Three lower bounds compared for a sextic potential on the line

(a) A particle on the line has H = −d²/dx² + V with V = x⁶/2 + x⁴/2 + 2x² (ħ²/2m = 1). E₀ is its lowest energy. Bound E₀ by a solvable potential, by a factorization and by Temple's inequality.
(b) E₀ is its lowest energy among odd states. The rest is as in (a).

Bounds are rounded outwards (lower ones down, upper ones up), and energy variances are rounded up. Gaps, percentages and ratios of misses come from the rounded numbers as printed.

(a) The ground state has no node, so work among even states. By symmetry all formulas are written for x > 0.

The harmonic potential V₀ = 9x²/4 has levels eₙ = (3/2)(4n + 1). Since
  V − V₀ + 1/32 = x⁶/2 + x⁴/2 − x²/4 + 1/32 = (1/2)(x² − 1/4)² + x⁶/2 ≥ 0
min–max gives E₀ ≥ 3/2 − 1/32 = 47/32.

For real W(x), integrating ‖ψ′ + Wψ‖² by parts gives H = A†A + U, with A = d/dx + W and U = V + W′ − W² (W(0) = 0 leaves no boundary term). As A†A ≥ 0, E₀ ≥ inf U, and a number lies under U if the difference can be written with no negative term. With W = bx³ + ax, U = (1/2 − b²)x⁶ + (1/2 − 2ab)x⁴ + (−a² + 3b + 2)x² + a, and inf U is largest near a = 1.66 and b = 0.333. For W = 7x³/20 + 83x/50,
  W′ = 21x²/20 + 83/50 and W² = 49x⁶/400 + 581x⁴/500 + 6889x²/2500
  U = 151x⁶/400 − 331x⁴/500 + 184x²/625 + 83/50
  U − 83/50 = 151x⁶/400 − 331x⁴/500 + 184x²/625 = (151/400)x²(x² − 662/755)² + 63x²/15100 ≥ 0
so E₀ ≥ 83/50 = 1.66.

Let E₁ be the next level in this sector. The harmonic potential V₀ = 4x² has levels eₙ = 2(4n + 1). Since
  V − V₀ + 5/4 = x⁶/2 + x⁴/2 − 2x² + 5/4 = (x² − 1)²(x²/2 + 5/4) + x⁴/4 ≥ 0
min–max gives E₁ ≥ 10 − 5/4 = 35/4. If E₁ ≥ ρ, then (H − E₀)(H − ρ) ≥ 0, so a state of mean energy η < ρ and variance σ² gives Temple's bounds η − σ²/(ρ − η) ≤ E₀ ≤ η.

For ψ = (1 + 2x²/3)φ with φ = e^(−3x²/2), (H − 2)ψ = (x⁸/3 + 5x⁶/6 − 25x⁴/6 + 5x²/3 − 1/3)φ. Averaging over the normalized φ², ⟨xⁿ⁺²⟩/⟨xⁿ⟩ = (n + 1)/6, so ⟨x²⟩ = 1/6, ⟨x⁴⟩ = 1/12, ⟨x⁶⟩ = 5/72, ⟨x⁸⟩ = 35/432, ⟨x¹⁰⟩ = 35/288, ⟨x¹²⟩ = 385/1728, ⟨x¹⁴⟩ = 5005/10368 and ⟨x¹⁶⟩ = 25025/20736. Then
  ‖ψ‖² = ⟨4x⁴/9 + 4x²/3 + 1⟩ = 1/27 + 2/9 + 1 = 34/27
  (ψ, (H − 2)ψ) = ⟨2x¹⁰/9 + 8x⁸/9 − 35x⁶/18 − 55x⁴/18 + 13x²/9 − 1/3⟩ = 35/1296 + 35/486 − 175/1296 − 55/216 + 13/54 − 1/3 = −745/1944
  ‖(H − 2)ψ‖² = ⟨x¹⁶/9 + 5x¹⁴/9 − 25x¹²/12 − 35x¹⁰/6 + 239x⁸/12 − 130x⁶/9 + 50x⁴/9 − 10x²/9 + 1/9⟩ = 25025/186624 + 25025/93312 − 9625/20736 − 1225/1728 + 8365/5184 − 325/324 + 25/54 − 5/27 + 1/9 = 7111/31104
so η = 2 + (−745/1944)/(34/27) = 4151/2448 and σ² = (7111/31104)/(34/27) − (745/2448)² < 0.089. Thus E₀ ≥ 4151/2448 − 0.089/(35/4 − 4151/2448) > 1.6830.

So 1.6830 ≤ E₀ ≤ 1.6957, a gap of 0.75% of the zero-point energy. Numerically (uncertified) E₀ ≈ 1.69155. On the same scale the lower bounds 1.4687, 1.6600 and 1.6830 miss it by 13%, 1.9% and 0.51%, and the upper by 0.25%. Here Temple's inequality comes 0.03155/0.00855 ≈ 3.7 times closer than the factorization.

(b) Writing ψ = xf(|x|) makes f a radial function in 3 dimensions, with ∇²f = f″ + 2f′/x and weight x². Below, x stands for |x|.

The harmonic potential V₀ = 4x² has levels eₙ = 2(4n + 3). Since
  V − V₀ + 17/16 = x⁶/2 + x⁴/2 − 2x² + 17/16 = (x² − 1)²(x²/2 + 1/2) + (x² − 3/4)² ≥ 0
min–max gives E₀ ≥ 6 − 17/16 = 79/16.

For real W(x), integrating ‖f′ + Wf‖² by parts gives H = A†A + U, with A = d/dx + W and U = V + div W − W², where div W = W′ + 2W/x (it is enough to treat f that vanish near x = 0). With W = bx³ + ax, U = (1/2 − b²)x⁶ + (1/2 − 2ab)x⁴ + (−a² + 5b + 2)x² + 3a, and inf U is largest near a = 1.83 and b = 0.362. For W = 11x³/30 + 11x/6,
  div W = 11x²/6 + 11/2 and W² = 121x⁶/900 + 121x⁴/90 + 121x²/36
  U = 329x⁶/900 − 38x⁴/45 + 17x²/36 + 11/2
  U − 219/40 = 329x⁶/900 − 38x⁴/45 + 17x²/36 + 1/40 = (329/900)x²(x² − 7/6)² + (23/2700)(x² − 3/2)² + 7x²/32400 + 7/1200 ≥ 0
so E₀ ≥ 219/40 = 5.475.

The harmonic potential V₀ = 25x²/4 has levels eₙ = (5/2)(4n + 3). Since
  V − V₀ + 29/8 = x⁶/2 + x⁴/2 − 17x²/4 + 29/8 = (1/2)x²(x² − 3/2)² + 2(x² − 43/32)² + 7/512 ≥ 0
min–max gives E₁ ≥ 35/2 − 29/8 = 111/8.

For f = φ = e^(−5x²/4), (H − 15/2)f = (x⁶/2 + x⁴/2 − 17x²/4)φ. Averaging over the normalized φ², ⟨xⁿ⁺²⟩/⟨xⁿ⟩ = (n + 3)/5, so ⟨x²⟩ = 3/5, ⟨x⁴⟩ = 3/5, ⟨x⁶⟩ = 21/25, ⟨x⁸⟩ = 189/125, ⟨x¹⁰⟩ = 2079/625 and ⟨x¹²⟩ = 27027/3125. Then
  (f, (H − 15/2)f) = ⟨x⁶/2 + x⁴/2 − 17x²/4⟩ = 21/50 + 3/10 − 51/20 = −183/100
  ‖(H − 15/2)f‖² = ⟨x¹²/4 + x¹⁰/2 − 4x⁸ − 17x⁶/4 + 289x⁴/16⟩ = 27027/12500 + 2079/1250 − 756/125 − 357/100 + 867/80 = 252243/50000
so η = 15/2 − 183/100 = 567/100 and σ² = 252243/50000 − (183/100)² < 1.7. Thus E₀ ≥ 567/100 − 1.7/(111/8 − 567/100) > 5.462.

So 5.475 ≤ E₀ ≤ 5.670, a gap of 3.5% of the height above the bottom of the well. Numerically (uncertified) E₀ ≈ 5.5803. On the same scale the lower bounds 4.937, 5.475 and 5.462 miss it by 12%, 1.9% and 2.1%, and the upper by 1.6%. Here the factorization comes 0.1183/0.1053 ≈ 1.1 times closer than Temple's inequality.